N-representability conditions along a potential curve: starting from 8 electrons in 6 orbitals of the molecule C#CS

We compare three geometries.
A. The molecule C₂H₂S (SMILES C#CS, with its heavy atoms numbered from the left). It lies in the xy plane. Bond lengths in Å: C1–C2 1.20; C2–S 1.69.
B. The molecule C₂H₂S, with its C2–S bond stretched from 1.69 to 2.60 Å. It lies in the xy plane. Bond lengths in Å: C1–C2 1.20.
C. The molecule C₂H₂S, with its C2–S bond stretched from 1.69 to 3.05 Å. It lies in the xy plane. Bond lengths in Å: C1–C2 1.20.

We keep 8 electrons in 6 localized RHF/cc-pVDZ orbitals, and freeze the other 22. Filled in the mean field: 1 = sp(S), 2 = pz(S), 3 = σ(C2–S), 4 = π(C1–C2). Empty: 5 = σ*(C2–S), 6 = π*(C1–C2). At B, 1 = s(S). At C, 1 = s(S) and 4 = πx(C1–C2).

H = Σ h_pq E_pq + ½ Σ (pq|rs)(E_pq E_rs − δ_qr E_ps), where E_pq = a_p†a_q + b_p†b_q, and a and b annihilate up and down electrons. Our bounds are for this finite model, defined by these rounded integrals, with h_pq = h_qp, (pq|rs) = (qp|rs) = (rs|pq) and all others zero. Repulsion integrals under 12 were replaced by their mean field. All energies are in millihartree. H leaves out the nuclear repulsion and the frozen electrons' energy, which change with the geometry, so only the gaps can be compared between geometries. Each integral is given at A/B/C.
h11 = −3210/−3116/−3056, h22 = −2915/−2670/−2594, h33 = −3702/−2766/−2541, h44 = −2490/−2131/−2029, h55 = −2794/−2653/−2557, h66 = −2151/−1827/−1723, h13 = −199/−103/−65, h14 = 62/8/4, h15 = 195/129/97, h16 = 25/0/0, h34 = 2/−1/−2, h35 = 4/71/81, h46 = 410/280/250, h56 = 19/8/6
(11|11) = 580/572/570, (11|22) = 448/468/471, (11|33) = 364/310/285, (11|44) = 205/158/141, (11|55) = 406/383/373, (11|66) = 210/164/146, (22|22) = 460/476/478, (22|33) = 399/301/272, (22|44) = 228/160/141, (22|55) = 399/354/343, (22|66) = 232/166/146, (33|33) = 666/463/427, (33|44) = 372/315/305, (33|55) = 559/422/384, (33|66) = 388/342/334, (44|44) = 478/481/481, (44|55) = 342/278/257, (44|66) = 483/485/484, (55|55) = 528/432/400, (55|66) = 357/302/279, (66|66) = 518/517/517
(12|12) = 76/91/92, (13|13) = 17/27/27, (15|15) = 49/59/60, (23|23) = 28/0/0, (25|25) = 22/18/18, (34|34) = 21/16/17, (35|35) = 127/146/153, (36|36) = 27/29/31, (45|45) = 13/0/0, (46|46) = 134/135/134, (56|56) = 22/19/18
(11|15) = 17/0/0, (11|16) = −33/0/0, (11|35) = −79/−112/−123, (11|46) = −43/−28/−23, (22|13) = 18/0/0, (22|15) = −17/0/0, (22|16) = −14/0/0, (22|35) = −59/−93/−104, (22|46) = −48/−28/−23, (33|13) = 25/28/20, (33|14) = −15/0/0, (33|15) = −71/−42/−31, (33|35) = 63/77/86, (33|46) = −120/−93/−90, (44|15) = −36/−23/−18, (44|16) = 18/0/0, (44|35) = 90/111/117, (44|46) = −12/0/0, (55|13) = 13/14/0, (55|15) = −41/−23/−17, (55|35) = 42/21/0, (55|46) = −106/−78/−68, (66|15) = −37/−25/−20, (66|16) = 20/0/0, (66|35) = 100/128/136
(12|23) = 21/0/0, (12|25) = −18/0/0, (13|15) = −23/−39/−40, (13|35) = −17/0/0, (15|46) = 14/0/0, (16|35) = 12/0/0, (23|25) = −19/−13/−12, (34|36) = −22/−20/−21, (34|45) = 14/12/0, (34|56) = −19/−16/−16, (35|46) = −42/−47/−49, (36|45) = −16/−14/−14, (36|56) = 23/23/23, (45|56) = −16/−12/0

We want one set of conditions that bounds the energy E of the lowest singlet well at all three geometries. Which are needed where? The variational 2-RDM (two-electron reduced density matrix) lower bound, or bootstrap, is a semidefinite program. Its unknowns are the one- and two-body moments (expectation values), and it minimizes ⟨H⟩ under conditions that the true state meets. The moments that it finds, the minimizer, need not be those of any state. They can be taken real, and averaged over spin rotations and the changes of orbitals' signs that leave H unchanged. We start with the sum rules ⟨N⟩ = 8, ⟨E_pq N⟩ = 8⟨E_pq⟩ and ⟨S²⟩ = 0, and with ⟨O†O⟩ ≥ 0 for every O that removes two electrons (the P condition), adds two (Q) or moves one (G). At each step we try further conditions, going on to larger ones, up to a limit, if none gains much. We shortlist them by their results, and from that list keep the cheapest that lowers the largest gap at least nine tenths as much as the best.

For orbital 1, say, α1 = a1†a1, β1 = b1†b1, α1′ = 1 − α1, n1 = E11, m1 = 2 − n1, S1 is its spin, and z1, s1 and d1 project on zero, single and double occupation. Numbers are computed in floating point unless they are called proved. Proved bounds are rounded outwards. Unproved energies and gains can be off by 1 in their last digit, as we round them so that they add up. Working uses the printed numbers, an expectation value given without working uses the unrounded moments, and a 0 may be a small number rounded.

The upper bounds come from trial states. Their main configurations are given as the number of electrons in each orbital, with their weights rounded down.
At A, the lowest singlet eigenvector is at −14707.438, with 222200 96.5%, 222002 2.4%, 220220 0.53%, 221111 0.25%, 022220 0.07%, 122111 0.04%.
At B, the lowest singlet eigenvector is at −12868.548, with 222200 88.1%, 220220 7.3%, 222002 2.4%, 221111 0.96%, 220022 0.25%, 221210 0.25%.
At C, the lowest singlet eigenvector is at −12398.345, with 222200 76.9%, 220220 15.8%, 222002 2.1%, 221210 1.9%, 221111 1.5%, 220022 0.54%.

Step 1. P, Q and G leave gaps of 1.645, 4.328 and 5.190.

We look at A. We show a few of the moments, rounded, in units of 10⁻⁴. We mostly pick ones that differ a lot from the trial state's, or that a test below depends on.
moment | meaning | trial state | minimizer
z3 | σ(C2–S) empty | 57 | 70
m3m4 | holes in σ(C2–S) times holes in π(C1–C2) | 33 | 77
m4n5 | holes in π(C1–C2) times electrons in σ*(C2–S) | 41 | 89
n5n6 | electrons in σ*(C2–S) times electrons in π*(C1–C2) | 41 | 102
E53² | a pair from σ(C2–S) to σ*(C2–S) | −1484 | −1609
E64² | a pair from π(C1–C2) to π*(C1–C2) | −3096 | −3179
E34E65 | electrons from π(C1–C2) to σ(C2–S) and from σ*(C2–S) to π*(C1–C2) | 224 | 262
Against the trial state, the minimizer changes the terms of H that move no electrons by +2.18. Among the others, it saves most on moving a pair from σ(C2–S) to σ*(C2–S) (−1.59), then a pair from π(C1–C2) to π*(C1–C2) (−1.11).
With K = n5 + n6 electrons excited, ⟨K(K − 1)⟩/⟨K⟩ would be 1 for double excitations alone. It is 1.02 in the trial state and 1.23 in the minimizer, whose excitations come in larger bunches.

To find the numbered tests, we scan thousands of simple inequalities at the minimizer, and pick a few that it breaks, favouring short ones with a large estimated gain.

Erdahl's T2 condition is ⟨O†O + OO†⟩ ≥ 0 for any sum O of products of a creator followed by two annihilators. The three-body terms cancel.
(1) This tests the amplitude for moving two electrons from π(C1–C2) and σ*(C2–S) to σ(C2–S) and π*(C1–C2) with the T2 operators u = b3†a3a5, v = b3†a4a6 and w = b4†a3a6, writing (u,v) for ⟨u†v + vu†⟩.
(u,u) = ⟨α3β3′α5 + α3′β3α5′⟩ = ⟨α3′ − α3′β3′ − α3′α5 + β3′α5⟩ = 78 − 70 − 78 + 72 = 2
(v,v) = ⟨β3′α4α6 + β3α4′α6′⟩ = ⟨α4′ − β3′α4′ + β3′α6 − α4′α6⟩ = 273 − 23 + 24 − 272 = 2
(w,w) = ⟨α3β4′α6 + α3′β4α6′⟩ = ⟨α3′ − α3′β4′ − α3′α6 + β4′α6⟩ = 78 − 23 − 18 + 266 = 303
(u,v) = ⟨a4†a6†a5a3⟩ = 0
(u,w) = ⟨−a6†b3†b4a5⟩ = −56
(v,w) = ⟨−a4†b4†b3a3⟩ = −25
For O = 5u + 2v + w, (O,O) = 25(2) + 4(2) + 303 + 20(0) + 10(−56) + 4(−25) = −299, which is impossible. The trial state gives 56.

We look at B.
moment | meaning | trial state | minimizer
m3n6 | holes in σ(C2–S) times electrons in π*(C1–C2) | 215 | 402
m4n6 | holes in π(C1–C2) times electrons in π*(C1–C2) | 1201 | 1438
S3·S4 | spin correlation of σ(C2–S) and π(C1–C2) | −73 | −12
S5·S6 | spin correlation of σ*(C2–S) and π*(C1–C2) | −73 | −12
E64² | a pair from π(C1–C2) to π*(C1–C2) | −3250 | −3565
Against the trial state, the minimizer changes the terms of H that move no electrons by +4.86. Among the others, it saves most on moving a pair from π(C1–C2) to π*(C1–C2) (−4.25), then a pair from σ(C2–S) to σ*(C2–S) (−2.06), then a pair from σ(C2–S) to π*(C1–C2) (−1.87).
⟨K(K − 1)⟩/⟨K⟩ is 1.30, against 1.08 in the trial state.

T1 is like T2, but for products of three annihilators.
(2) This tests the amplitude for moving two electrons from π(C1–C2) and σ*(C2–S) to σ(C2–S) and π*(C1–C2) with the T1 operators u = b3a4a6, v = a4b4a5 and w = a3a4b6.
(u,u) = ⟨β3α4α6 + β3′α4′α6′⟩ = ⟨α6 + β3′α4′ − β3′α6 − α4′α6⟩ = 363 + 105 − 103 − 362 = 3
(v,v) = ⟨α4β4α5 + α4′β4′α5′⟩ = ⟨α5 + α4′β4′ − α4′α5 − β4′α5⟩ = 898 + 357 − 109 − 107 = 1039
(w,w) = ⟨α3α4β6 + α3′α4′β6′⟩ = ⟨β6 + α3′α4′ − α3′β6 − α4′β6⟩ = 363 + 97 − 103 − 358 = −1, which is already impossible
(u,v) = ⟨−a6†b3†b4a5⟩ = −218
(u,w) = ⟨−a3†b6†b3a6⟩ = 5
(v,w) = ⟨a3†b6†b4a5⟩ = −8
For O = 11u + 2v + w, (O,O) = 121(3) + 4(1039) + (−1) + 44(−218) + 22(5) + 4(−8) = −4996, which is impossible. The trial state gives 729.

We look at C.
moment | meaning | trial state | minimizer
d6 | π*(C1–C2) doubly occupied | 282 | 374
S3·S4 | spin correlation of σ(C2–S) and πx(C1–C2) | −113 | −48
S3·S6 | spin correlation of σ(C2–S) and π*(C1–C2) | −25 | 28
E64² | a pair from πx(C1–C2) to π*(C1–C2) | −3274 | −3649
E53E64 | electrons from σ(C2–S) to σ*(C2–S) and from πx(C1–C2) to π*(C1–C2) | 774 | 1007
Against the trial state, the minimizer changes the terms of H that move no electrons by +4.78. Among the others, it saves most on moving a pair from πx(C1–C2) to π*(C1–C2) (−5.03), then two electrons from σ(C2–S) and πx(C1–C2) to σ*(C2–S) and π*(C1–C2) (−1.86), then a pair from σ(C2–S) to π*(C1–C2) (−1.73).

(3) This tests the amplitude for moving two electrons from πx(C1–C2) and σ*(C2–S) to σ(C2–S) and π*(C1–C2) with the T2 operators u = b6†b3a6, v = b6†b4a5 and w = b6†b5a6.
(u,u) = ⟨β3α6β6′ + β3′α6′β6⟩ = ⟨α6 − β3′α6 + β3′β6 − α6β6⟩ = 400 − 151 + 132 − 374 = 7
(v,v) = ⟨β4α5β6′ + β4′α5′β6⟩ = ⟨α5 − β4′α5 + β4′β6 − α5β6⟩ = 1948 − 156 + 396 − 176 = 2012
(w,w) = ⟨β5α6β6′ + β5′α6′β6⟩ = ⟨β6 + β5α6 − β5β6 − α6β6⟩ = 400 + 176 − 133 − 374 = 69
(u,v) = ⟨a6†b3†b4a5⟩ = 373
(u,w) = ⟨b5†b3α6 − b5†b3β6⟩ = −45 − (−16) = −29
(v,w) = ⟨a6†b5†b4a5⟩ = −67
For O = 6u − v + w, (O,O) = 36(7) + 2012 + 69 − 12(373) + 12(−29) − 2(−67) = −2357, which is impossible. The trial state gives 1185.

(4) W = S5·S6 − S3·S6 vanishes unless π*(C1–C2) has an unpaired electron. If only orbital 5 has one too, W ≥ −¾, and if only 3 has, W ≥ −¼. If both have, W is 0 in the quartet and ±½√3 in the doublets. So, rounding down, W ≥ −⅞ s6.
⟨⅞ s6 + S5·S6 − S3·S6⟩ = ⅞(52) + (−64) − 28 = −46.5, which is impossible. The trial state gives 55. Mixing in 46.5/101.5 ≈ 46% of the trial state would repair it, so alone it can close at most that much of the gap.

T2′ extends T2 by letting each of its two squares add its own single annihilators, on any of the same orbitals, to O. Braces limit O to some orbitals. Three sets in braces give the orbitals for each of O's three factors. Doublet or quartet limits O to that spin. We can ask that a few orbitals have a positive reduced density matrix, with only the electron numbers and spins that the other orbitals can complete. Its higher moments are new unknowns, shared with any other condition on those orbitals.
A condition's cost is its number of Lagrange multipliers: one for an equation or inequality, and r(r + 1)/2 for each spin block with r rows, which makes 2034 for P, Q and G. Its gain is the rise in the bound when we add it and solve again.
To search for good orbitals for a type of condition, we estimate the gains of many choices at one geometry, solve with up to three of the most promising, and list the best at that geometry. Other candidates may just take the orbitals of a numbered test. In all we solve with 17 conditions, and list 12.
condition | cost | gain at A | gain at B | gain at C | largest gap
(2) alone | 1 | 0.249 | 1.132 | 0.778 | 4.412
(4) alone | 1 | 0.004 | 0.020 | 0.297 | 4.893
(1) with any coefficients | 6 | 0.702 | 0.465 | 0.073 | 5.117
(3) with any coefficients | 6 | 0.056 | 1.012 | 1.060 | 4.130
T1 on {4}{3,4}{5,6} | 24 | 0.343 | 1.368 | 0.944 | 4.246
T2′ on {3,6} | 81 | 0.067 | 0.024 | 0.055 | 5.135
T2′ on {5,6} | 81 | 0.000 | 0.007 | 0.240 | 4.950
T2 on {6}†{5,6}{3,4,5} | 81 | 0.098 | 1.671 | 1.324 | 3.866
density matrix of {3,4,6} | 91 | 0.328 | 1.687 | 2.029 | 3.161
(4) for every choice of orbitals | 120 | 0.048 | 0.027 | 0.297 | 4.893
T1 on {3,5,6}{4,5,6}{4,5,6} | 163 | 0.594 | 3.347 | 4.147 | 1.051
quartet T2 on {3,4,6}†{3,5,6}{4,5,6} | 171 | 0.931 | 2.720 | 2.740 | 2.450
We keep T1 on {3,5,6}{4,5,6}{4,5,6}, and the gaps become 1.051, 0.981 and 1.043.

Step 2. The largest gap is at A. The unit is now 10⁻⁵.
moment | meaning | trial state | minimizer
m2n6 | holes in pz(S) times electrons in π*(C1–C2) | 3 | 153
m4n6 | holes in π(C1–C2) times electrons in π*(C1–C2) | 10192 | 10482
n5n6 | electrons in σ*(C2–S) times electrons in π*(C1–C2) | 411 | 901
E43² | a pair from σ(C2–S) to π(C1–C2) | 481 | 721
E63E54 | electrons from σ(C2–S) to π*(C1–C2) and from π(C1–C2) to σ*(C2–S) | 2153 | 2806

(5) This tests the amplitude for moving two electrons from π(C1–C2) and σ*(C2–S) to σ(C2–S) and π*(C1–C2) with the T2 operators u = b3†a3a5, v = b3†a4a6 and w = b4†a3a6.
(u,u) = ⟨α3β3′α5 + α3′β3α5′⟩ = ⟨α3′ − α3′β3′ − α3′α5 + β3′α5⟩ = 725 − 604 − 705 + 651 = 67
(v,v) = ⟨β3′α4α6 + β3α4′α6′⟩ = ⟨α4′ − β3′α4′ + β3′α6 − α4′α6⟩ = 2675 − 195 + 192 − 2654 = 18
(w,w) = ⟨α3β4′α6 + α3′β4α6′⟩ = ⟨α3′ − α3′β4′ − α3′α6 + β4′α6⟩ = 725 − 195 − 148 + 2587 = 2969
(u,v) = ⟨a4†a6†a5a3⟩ = 20
(u,w) = ⟨−a6†b3†b4a5⟩ = −506
(v,w) = ⟨−a4†b4†b3a3⟩ = −360
For O = 4u + 4v + w, (O,O) = 16(67) + 16(18) + 2969 + 32(20) + 8(−506) + 8(−360) = −1959, which is impossible. The trial state gives 478.

(6) X = n6 − m4, the electrons in π(C1–C2) and π*(C1–C2) less 2, takes integer values, so X² ≥ X.
⟨X⟩ = ⟨n6 − m4⟩ = 5494 − 5350 = 144
⟨X²⟩ = ⟨m4 + n6 + 2 z4 + 2 d6 − 2 m4n6⟩ = 5350 + 5494 + 2(2516) + 2(2590) − 2(10482) = 92
⟨½X(X − 1)⟩ = ½(92) − ½(144) = −26, which is impossible. The trial state gives 31. So alone it can close at most 26/57 ≈ 46% of the gap.

We solve with 17 conditions, and list 10.
condition | cost | gain at A | gain at B | gain at C | largest gap
(6) alone | 1 | 0.022 | 0.000 | 0.000 | 1.043
(5) with any coefficients | 6 | 0.259 | 0.000 | 0.000 | 1.043
density matrix of {4,6} | 15 | 0.022 | 0.000 | 0.000 | 1.043
T2′ on {4,5} | 81 | 0.012 | 0.000 | 0.000 | 1.043
T2′ on {1,2} | 81 | 0.000 | 0.000 | 0.000 | 1.051
T1 on {3,4}{3,4}{1,5,6} | 84 | 0.089 | 0.000 | 0.000 | 1.043
density matrix of {3,4,5} | 91 | 0.238 | 0.048 | 0.152 | 0.933
T2 on {3,4}†{3,4}{5,6} | 172 | 0.294 | 0.000 | 0.000 | 1.043
quartet T2 on {1,3,4,5}†{3,5,6}{4,5,6} | 300 | 0.552 | 0.296 | 0.094 | 0.949
quartet T2 on {3,4,5,6} | 300 | 0.510 | 0.256 | 0.158 | 0.885
We keep quartet T2 on {3,4,5,6}, and the gaps become 0.541, 0.725 and 0.885.

Step 3. The largest gap is at C. The unit is now 10⁻⁴.
moment | meaning | trial state | minimizer
m2 | holes in pz(S) | 20 | 84
m2n6 | holes in pz(S) times electrons in π*(C1–C2) | 1 | 71
m4n5 | holes in πx(C1–C2) times electrons in σ*(C2–S) | 407 | 556
m4n6 | holes in πx(C1–C2) times electrons in π*(C1–C2) | 1288 | 1307
E53E64 | electrons from σ(C2–S) to σ*(C2–S) and from πx(C1–C2) to π*(C1–C2) | 774 | 1009

(7) X = α1′ + β2′ + α4′ + β4′ − α6 − β6 takes integer values, so X(X − 1) ≥ 0.
⟨½X(X − 1)⟩ = ⟨α6 + β6 + α1′β2′ + α1′α4′ + α1′β4′ − α1′α6 − α1′β6 + β2′α4′ + β2′β4′ − β2′α6 − β2′β6 + α4′β4′ − α4′α6 − β4′α6 − α4′β6 − β4′β6 + α6β6⟩ = 372 + 372 + 0 + 4 + 5 − 5 − 5 + 17 + 5 − 17 − 18 + 287 − 324 − 330 − 330 − 324 + 285 = −6, which is impossible. The trial state gives 5.1. So alone it can close at most 6/11.1 ≈ 54% of the gap.

We solve with 17 conditions, and list 7.
condition | cost | gain at A | gain at B | gain at C | largest gap
(7) alone | 1 | 0.000 | 0.000 | 0.006 | 0.879
T2′ on {1,2} | 81 | 0.000 | 0.000 | 0.000 | 0.885
density matrix of {3,5,6} | 91 | 0.000 | 0.103 | 0.252 | 0.633
T1 on {3,6}{4,6}{3,4,5} | 130 | 0.002 | 0.019 | 0.043 | 0.842
T1 on {3,4,5,6} | 220 | 0.002 | 0.054 | 0.081 | 0.804
quartet T2 on {1,3,5,6}†{1,4,6}{3,4,6} | 300 | 0.130 | 0.068 | 0.019 | 0.866
quartet T2 on {1,3,4,5}†{3,5,6}{4,5,6} | 300 | 0.131 | 0.147 | 0.065 | 0.820
We keep the density matrix of {3,5,6}, and the gaps become 0.541, 0.622 and 0.633.

Step 4. The largest gap is at C.
moment | meaning | trial state | minimizer
m2 | holes in pz(S) | 20 | 82
m2n5 | holes in pz(S) times electrons in σ*(C2–S) | 40 | 127
S2·S4 | spin correlation of pz(S) and πx(C1–C2) | 0 | −20
E53 | an electron from σ(C2–S) to σ*(C2–S) | −984 | −991
E53E64 | electrons from σ(C2–S) to σ*(C2–S) and from πx(C1–C2) to π*(C1–C2) | 774 | 976

We solve with 26 conditions, and list 12. From a long list like this one we also drop some at random, but never the best of all at that geometry.
condition | cost | gain at A | gain at B | gain at C | largest gap
quartet T2 on {3,5}†{1,4,6}{3,4,6} | 78 | 0.024 | 0.051 | 0.015 | 0.618
T2′ on {2,3} | 81 | 0.001 | 0.000 | 0.000 | 0.633
T2′ on {1,2} | 81 | 0.000 | 0.000 | 0.000 | 0.633
density matrix of {1,3,5} | 91 | 0.099 | 0.030 | 0.025 | 0.608
density matrix of {2,3,5} | 91 | 0.015 | 0.049 | 0.070 | 0.573
quartet T1 | 210 | 0.000 | 0.000 | 0.000 | 0.633
density matrix of {3,4,5,6} | 507 | 0.327 | 0.545 | 0.554 | 0.214
T1 on {1,3,4,5,6} | 875 | 0.133 | 0.058 | 0.091 | 0.564
T2′ on {1,4,5}†{3,6}{1,3,5} | 1066 | 0.006 | 0.012 | 0.029 | 0.610
all of T1 | 2695 | 0.312 | 0.120 | 0.127 | 0.506
quartet T2 | 4095 | 0.428 | 0.311 | 0.226 | 0.407
T2 on {1,3,4,5,6}†{3,4,6}{1,3,4,5,6} | 6600 | 0.446 | 0.440 | 0.403 | 0.230
We keep the density matrix of {3,4,5,6}, and the gaps become 0.214, 0.077 and 0.079.

The non-parallelity error, the largest gap less the smallest, has gone from 3.545 to 0.137. For comparison, P, Q and G would leave 0.252, 0.632 and 0.692 with all of T1 at a cost of 2695, or 0.007, 0.075 and 0.060 with all of T2′ at a cost of 30201.

For the conditions that we kept, the Lagrange multipliers write H as a constant plus terms with nonnegative expectation values (a sum-of-squares certificate, too long to print). Rounding them and the trial states, checking in exact arithmetic and rounding the result outwards proves −14707.653 ≤ E(A) ≤ −14707.438, −12868.625 ≤ E(B) ≤ −12868.547 and −12398.425 ≤ E(C) ≤ −12398.345.
Evaluating the certificate in the trial state shows where the remaining gap at A is, rounded so as to add up: 0.009 in P, 0.024 in Q, 0.141 in G, 0.004 in the density matrix of {3,5,6} and 0.036 in the density matrix of {3,4,5,6}. The other conditions have under 0.001 each.